Weighted cluster bounds for the Hubbard model on the frustrated diamond chain at n = 2/9

Spin-½ electrons move on an infinite one-dimensional lattice with sites A, B and C in each cell. Each cell's bonds, with the far end's cell offset in brackets, are of two types:
  α (sides): A–B, A–C, B–A(1), C–A(1), with t = 1
  β (short diagonals): B–C, with t = −1
Coordination numbers are 4 for A, and 3 for B and C.

  H = −Σ_bonds t T_ij + Σ_sites U d_i,

with T_ij = Σ_σ (c†_iσ c_jσ + h.c.), n_i = n_i↑ + n_i↓ and d_i = n_i↑ n_i↓. Here U = 12. There are n = 2/9 electrons per site, or 2/3 per cell, and e is the ground-state energy per site. How well do clusters of 2 to 8 sites, and stars, bound e from below?

Bounds are rounded outwards (lower ones down, upper ones up), and levels are rounded down unless marked “about”. Unless stated otherwise, gaps and percentages come from the printed numbers.

Single bonds. Sharing each site's terms equally among its bonds writes H − μ Σ n_i, with μ = −3.5, as a sum of two-site operators h.
  α, 4 per cell (1 = A, 2 = B): h = −T_12 + 3 d_1 + 4 d_2 + 0.875 n_1 + (7/6) n_2. Its covalent and two ionic singlets form [[49/24, −√2, −√2], [−√2, 4.75, 0], [−√2, 0, 19/3]]. With N = 0 to 4 electrons the lowest levels are 0, 49/48 − (1/48)√2353 ≥ 0.0102, 1.1094, 5.3720 and 133/12.
  β, 1 per cell (1 = B, 2 = C): h = T_12 + 4(d_1 + d_2) + (7/6)(n_1 + n_2). Its covalent and even ionic singlets form [[7/3, 2], [2, 19/3]]. The levels are 0, 1/6, 13/3 − 2√2 ≥ 1.5049, 6.5 and 38/3.
A cell has ⟨Σ n_i⟩ = 2/3, so e ≥ [4 × (0) + 0 − 3.5 × 2/3]/3 ≥ −0.7778.

Stars. Give each site its own terms, with μ = −2, and half of each of its bonds. Its neighbours then enter through a single orbital 2, with hopping ½√(Σt²).
  A: Σt² = 4 × 1², so h = −T_12 + 12 d_1 + 2 n_1, with lowest levels 0, 1 − √2 ≥ −0.4143, −0.7580, 9 − 5√2 ≥ 1.9289 and 16 for N = 0 to 4.
  B and C: Σt² = 3 × 1², so h = −√0.75 T_12 + 12 d_1 + 2 n_1, with lowest levels 0, 1 − 0.5√7 ≥ −0.3229, −0.5982, 9 − 0.5√199 ≥ 1.9466 and 16 for N = 0 to 4.
So e ≥ [−0.7580 + 2 × (−0.5982) − 2 × 2/3]/3 ≥ −1.0960.

Upper bounds come from trial states. Uncorrelated sites, filled at random so as to minimize just the on-site terms, have energy 0. A Hartree–Fock state (local spins up to 0.21, a net spin of 0.11 per site) gives e ≤ −0.4208. Matrix-product states of bond dimension 16, 40 and 100 give e ≤ −0.4510, −0.4520 and −0.4522. A gap is the distance from a lower bound to −0.4522, relative to the energy 0.4522 gained over the uncorrelated sites.

Anderson's clusters. Averaging a ground state over the lattice's symmetries keeps its energy and gives equivalent terms equal means. The equivalent sites are B ~ C. So if a cluster operator h has the same total coefficient, for each type of term, as one cell of H − μ Σ n_i, then 3e − (2/3)μ = ⟨h⟩, which is at least the lowest level λ of h over all sectors of particle number and Sᶻ. Each bound has its own best μ, and a cluster's means refer to a mixture of the lowest states of h with the right density. The table gives the lower bound on e when each total is shared equally, and when the shares are optimized. Sites are named by position, so B1 is site B of cell 1.
row | sites | shape | bonds | largest sector | equal weights | optimized | gap | seconds
(a) | A0 B0 C0 | triangle | 2α 1β | 9 | −0.5272 | −0.5272 | 17% | <0.1
(b) | A0 B0 C0 A1 | two triangles | 4α 1β | 36 | −0.5188 | −0.5188 | 15% | <0.1
(c) | B0 C0 A1 B1 C1 | two triangles | 4α 2β | 100 | −0.5272 | −0.5272 | 17% | <0.1
(d) | A0 B0 C0 A1 B1 | two triangles, one dangling site | 5α 1β | 100 | −0.5078 | −0.4984 | 10% | 0.1
(e) | A0 B0 C0 A1 B1 C1 | three triangles | 6α 2β | 400 | −0.5238 | −0.4872 | 7.7% | 0.4
(f) | A0 B0 C0 A1 B1 C1 A2 | four triangles | 8α 2β | 1225 | −0.4931 | −0.4797 | 6.1% | 0.9
(g) | B0 C0 A1 B1 C1 A2 B2 C2 | four triangles | 8α 3β | 4900 | −0.5094 | −0.4787 | 5.9% | 4
(h) | A0 B0 C0 A1 B1 C1 A2 B2 | four triangles, one dangling site | 9α 2β | 4900 | −0.4942 | −0.4795 | 6.0% | 5
With equal weights (c), (e), (g) and (h) each lose to some smaller cluster. Optimized, (e) with 6 sites beats every equal-weight row.

Number the sites as listed, from 1. Row (d) has bonds α 12 13 24 34 45, β 23. Its optimized weights, at μ = −1.56, round to
  h = −1.61(T_12 + T_13)/2 − 1.87(T_24 + T_34)/2 − 0.52 T_45 + T_23 + 4.85 d_1 + 7.15 d_4 + 16.6(d_2 + d_3)/2 + 7.4 d_5 + 0.57 n_1 + 0.99 n_4 + 2.64(n_2 + n_3)/2 + 0.48 n_5.
With 0, 1, 2, … electrons the lowest levels are about 0.00, −0.456, −0.454, 0.11, 1.02, 3.36, 8.80, 15.87, 23.91, 33.97, 45.36. The proved minimum gives e ≥ [−0.4556 − 1.56 × 2/3]/3 ≥ −0.4986. A separate certificate, not shown, has less rounded coefficients, and its own minimum over all particle numbers gives −0.4984.

Row (e) has bonds α 12 13 24 34 45 46, β 23 56. Its optimized weights, at μ = −1.62, round to
  h = −1.34(T_12 + T_13)/2 − 1.69(T_24 + T_34)/2 − 0.97(T_45 + T_46)/2 + 0.73 T_23 + 0.27 T_56 + 3.97 d_1 + 8.03 d_4 + 18.78(d_2 + d_3)/2 + 5.22(d_5 + d_6)/2 + 0.5 n_1 + 1.12 n_4 + 2.66(n_2 + n_3)/2 + 0.58(n_5 + n_6)/2.
The levels are about 0.00, −0.382, −0.380, −0.30, 0.40, 1.39, 3.46, 6.11, 9.59, 14.43, 22.82, 33.65, 45.72. The proved minimum gives e ≥ [−0.3821 − 1.62 × 2/3]/3 ≥ −0.4874. A separate certificate with less rounded coefficients gives −0.4872.

Row (g) has bonds α 13 23 34 35 46 56 67 68, β 12 45 78. In its certificate, at μ = −1.729, h is the sum over rows of the coefficient times the average of the operators.
operators | equal share | mean at equal shares (uncertified) | optimized coefficient, rounded
T_ij on α bonds, total −4:
  T_13, T_23, T_67, T_68 | 1/2 | 0.35 | −1.156
  T_34, T_35, T_46, T_56 | 1/2 | 0.57 | −2.844
T_ij on β bonds, total 1:
  T_12, T_78 | 2/3 | 0.16 | 0.375
  T_45 | 1/3 | 0.44 | 0.625
d_i on B and C, total 24:
  d_1, d_2, d_7, d_8 | 2/3 | 0.00003 | 5.283
  d_4, d_5 | 1/3 | 0.001 | 18.717
n_i on B and C, total 3.458:
  n_1, n_2, n_7, n_8 | 2/3 | 0.08 | 0.751
  n_4, n_5 | 1/3 | 0.27 | 2.707
The terms that leave no choice add 12(d_3 + d_6)/2 + 1.729(n_3 + n_6)/2.
The levels are about 0.00, −0.283, −0.283, −0.283, −0.243, 0.15, 0.67, 1.77, 3.00, 4.32, 6.02, 7.98, 10.35, 17.10, 24.07, 34.62, 46.37. The proved minimum gives e ≥ [−0.2833 − 1.729 × 2/3]/3 ≥ −0.4787. Equal weights let ⟨T_45⟩ exceed ⟨T_12⟩ by 0.28, and the optimum brings both to about 0.27.

Reweighting (g) gains 0.0307, or 54% of its gap at equal weights. By the unrounded bounds of separate runs, reweighting only n_i gives 81% of that gain, only T_ij gives 65% and only d_i gives 5%. Reweighting all but n_i gives 65%, all but T_ij gives 84% and all but d_i gives 97%.

The gap 0.0265 of (g) splits among the terms of H by the difference of their uncertified means:
term | coefficient per site | mean in the bound | in the best trial state | part of the gap
T_ij on α bonds | −4/3 | 0.4347 | 0.4127 | 0.029
T_ij on β bonds | 1/3 | 0.2685 | 0.2642 | −0.001
d_i on A | 4 | 0.0025 | 0.0022 | −0.001
d_i on B and C | 8 | 0.00019 | 0.00015 | −0.0003

Result: −0.4787 ≤ e ≤ −0.4522, a gap of 5.9%. The lower bound comes from row (g), as worked above. The best mean-field energy found, −0.4208, is too high by 0.0314 to 0.0579.